Ground-state energy of soft matter on a line with the Hertzian repulsion max(0, 1 − r/2.7)^(5/2)

Identical classical particles lie on a line at mean density 1, with the pair energy v(r) = max(0, 1 − r/2.7)^(5/2). They may coincide. Bound e₀, the infimum of the energy per particle e over all periodic configurations, with any cell and any number of particles in it.

Bounds are rounded outwards (lower ones down, upper ones up) after allowing for numerical error, which can move even a round value. Unless stated otherwise, gaps come from the printed bounds.

Poisson summation gives, for any smooth and rapidly falling radial h,
e = [ĥ(0) − h(0)]/2 + ½ Σ n (v − h)(r) + ½ Σ m ĥ(k),
where n is the mean number of partners at distance r, m ≥ 0 is the Bragg intensity at |k| > 0 (1 for each reciprocal vector of a lattice), and transforms use exp(−2πik·x). The first term is Cohn and Kumar's bound if h ≤ v and ĥ ≥ 0. Numerically v̂(0) = 1.543, and v̂ stays above −10⁻⁵ up to k = 4.

The best trial crystal from a wider scan, and four of its rivals, with each pair on a site costing v(0) = 1. Both v and e use the unrounded r, and e covers all shells, with the tail bounded.
crystal | per site | first three r (n) on other sites | v(r) | e, at most
evenly spaced | 1 | 1 (2), 2 (2), 3 (2) | 0.315, 0.0342, 0 | 0.34879120
evenly spaced | 2 | 2 (4), 4 (4), 6 (4) | 0.0342, 0, 0 | 0.569
evenly spaced | 3 | 3 (6), 6 (6), 9 (6) | 0, 0, 0 | 1.001
evenly spaced | 4 | 4 (8), 8 (8), 12 (8) | 0, 0, 0 | 1.51
evenly spaced | 5 | 5 (10), 10 (10), 15 (10) | 0, 0, 0 | 2.01
Here v is convex, so Jensen's inequality for the j-th neighbours, whose mean distance is j, already proves even spacing optimal. What follows shows how well the Fourier method recovers that.

A certificate of degree 3. With x = 0.5πr² and y = πk²/0.5, the transform takes x, x², x³ times e⁻ˣ to 0.5 − y, 0.75 − 3y + y², 1.875 − 11.25y + 7.5y² − y³ times 0.5^(−1/2) e⁻ʸ. So
h = (0.686 + 0.219x + 0.231x² − 0.0237x³) e⁻ˣ has
ĥ = 0.5^(−1/2) (0.9243125 − 0.645375y + 0.05325y² + 0.0237y³) e⁻ʸ.
Interval arithmetic proves h ≤ v and ĥ ≥ 0. It's nearly tight at r = 0.95 (v = 0.3382, h = 0.3375), r = 2.69 (v = 8.348×10⁻⁷, h = −2.065×10⁻⁵) and k = 0.62 (ĥ = 0.0013). With ĥ(0) = 1.3072 it gives e₀ ≥ 0.310.

Higher degrees, verified in the same way, with the best of five widths. Gaps are relative to the upper bound. The shells (uncertified) are the first with a weight over 0.001 in the relaxed optimum, the cheapest n, m ≥ 0 that obey Poisson's formula to that degree. No configuration need have them.
degree | x/πr² | r (n) | k (m) | lower bound | gap | seconds (for that width)
3 | 0.5 | 0.953 (1.85), 2.686 (85.7) | 0.616 (0.25) | 0.3122 | 10% | 0.1
7 | 0.5 | 0.992 (1.94), 1.829 (1.17), 2.342 (1.46) | 0.969 (1.57), 1.213 (0.64) | 0.347947 | 0.24% | 0.09
15 | 0.8 | 0.967 (1.73), 1.423 (0.49), 1.952 (1.07) | 0.934 (1.27), 1.185 (0.87) | 0.348432 | 0.10% | 0.2
27 | 0.8 | 0.964 (1.7), 1.308 (0.13), 1.422 (0.32) | 0.93 (1.23), 1.133 (0.29) | 0.348488 | 0.087% | 0.4
41 | 0.5 | 0.961 (1.67), 1.326 (0.28), 1.468 (0.27) | 0.928 (1.22), 1.109 (0.14) | 0.348500 | 0.083% | 0.8
So 0.348500 ≤ e₀ ≤ 0.34879120.

The gap, from unrounded values, shell by shell in the best trial state:
shell | n or m | share of gap
r = 1 | 2 | 5.4%
r = 2 | 2 | under 0.1%
r = 3 | 2 | 3.7%
k = 1 | 2 | 20.6%
k = 2 | 2 | 7.1%
k = 3 | 2 | 0.2%
Farther shells supply 63.0%.

The last h also proves e₀ ≥ 0.701151ρ − 0.352651 at every density ρ.

The relaxed optimum ignores that particles are indivisible. Its shells, unrounded, give the count X in a random interval of length 1.3 the variance 0.177, but an integer with that mean has at least 0.21. Averaging (X − 1)(X − 2) ≥ 0 gives Yamada's condition Σ n γ(r) ≥ 0.6, where γ is the overlap of two such windows, which ends at r = 1.3. So h + λγ ≤ v adds 0.3λ to the bound. With λ ≈ 0.19 and a new h of degree 41, 0.34878866 ≤ e₀ ≤ 0.34879120, which closes 99% of the gap. The first shells move to r (n) = 1 (2), 2 (2), 2.999 (2), 4.004 (2).